Four bosons on a ring with a barrier

Four bosons (ħ = m = 1) move in the continuum on a ring of circumference 10, with −5 ≤ x ≤ 5, in the potential v(x) = 0.2χ[−0.25, 0.25], where χ is 1 on its interval and 0 elsewhere. They have the Gaussian repulsion w(r) = 0.5 exp(−4r²) along the chord r = (10/π)|sin(πΔx/10)|. E is the lowest level without flux. What does a flux Φ of half a quantum do?

Bounds, including those on one-particle levels, are rounded outwards (lower ones down, upper ones up). Gaps come from the printed numbers.

The lowest one-particle levels are:
Φ | orbital | free wavenumber | energy to first order in v | certified at least
0 | 1 | 0 | 0 + 0.0100 | 0.0086
0 | 2, 3 | ±(1/5)π | 0.1974 + 0.0100 ± 0.0098 | 0.1975, 0.2169
0 | 4, 5 | ±(2/5)π | 0.7896 + 0.0100 ± 0.0094 | 0.7902, 0.8090
½ | 1, 2 | ±(1/10)π | 0.0493 + 0.0100 ± 0.0100 | 0.0493, 0.0676
Dropping w gives E ≥ 4 × 0.0086 = 0.0344.

A preliminary trial state gives E ≤ 0.26. Bazley's inequality w ≥ P[P(w + c)⁻¹P]⁻¹P − c holds for any projection P and shift c > 0. If P keeps the orbital products with energy under the cutoff 0.26 + 6c, all others stay at or above 0.26, and a finite matrix gives the bound. Projected singly, the pairs in the orbitals (1,1,1,1), even or odd under exchange, would trade means for harmonic means:
pair | number | ⟨w⟩ | 1/⟨1/(w + 0.05)⟩ − 0.05
(1,1) even | 6 | 0.045 | 0.008
First order is about 0.0344 + 6 × 0.045 ≈ 0.304. The cutoff 0.56 keeps six states and gives 0.103. The best trial state's main configurations in the first eight orbitals have these uncertified weights.
orbitals | energy | in that matrix's lowest state | in the best trial state
(1,1,1,1) | 4 × 0.0086 = 0.0344 | 0.9910 | 0.9320
(1,1,2,2) | 2 × 0.0086 + 2 × 0.1975 = 0.4122 | 0.0045 | 0.0295
(1,1,3,3) | 2 × 0.0086 + 2 × 0.2169 = 0.4510 | 0.0034 | 0.0236
(1,1,1,3) | 3 × 0.0086 + 0.2169 = 0.2427 | 0.0010 | 0.0067
(1,1,4,4) | 2 × 0.0086 + 2 × 0.7902 = 1.5976 | left out | 0.0023
(1,1,5,5) | 2 × 0.0086 + 2 × 0.8090 = 1.6352 | left out | 0.0022
(1,2,3,4) | 0.0086 + 0.1975 + 0.2169 + 0.7902 = 1.2132 | left out | 0.0009
all others | – | 0.0001 | 0.0028

Rayleigh–Ritz gives upper bounds, and gaps are relative to w's effect, 0.219.
c | cutoff | states | lower | upper | gap | time
0.05 | 0.56 | 6 | 0.10 | 0.27 | 78% | 70 ms
0.2 | 1.46 | 35 | 0.166 | 0.267 | 46% | 90 ms
0.5 | 3.26 | 116 | 0.218 | 0.258 | 18% | 0.12 s
1 | 6.26 | 367 | 0.240 | 0.255 | 6.8% | 0.22 s
2 | 12.26 | 1193 | 0.2507 | 0.2531 | 1.1% | 1.6 s
At the fixed cutoff 6.26, c = 0.05 gives 0.165, c = 0.5 gives 0.230, c = 1 gives 0.240 and c = 1.1 gives only the omitted states' 6.26 − 6 × 1.1 = −0.34. Altogether 0.2507 ≤ E ≤ 0.2531.

The same method encloses the other state.
state | bound without w | main orbitals and weight | lower | upper | minus E
lowest level at Φ = ½ | 0.1972 | (1,1,2,2), 61% | 0.4451 | 0.4474 | [0.1920, 0.1967]
The flux raises the ground state by between 0.1920 and 0.1967.

Other repulsions give:
w | ground state at Φ = 0 | at Φ = ½ | shift
0.05 exp(−4r²) | [0.06096, 0.06106] | [0.23502, 0.23532] | [0.17396, 0.17436]
0.125 exp(−4r²) | [0.0969, 0.0983] | [0.2820, 0.2835] | [0.1837, 0.1866]
0.25 exp(−4r²) | [0.1506, 0.1552] | [0.3421, 0.3468] | [0.1869, 0.1962]
0.75 exp(−4r²) | [0.319, 0.340] | [0.512, 0.535] | [0.172, 0.216]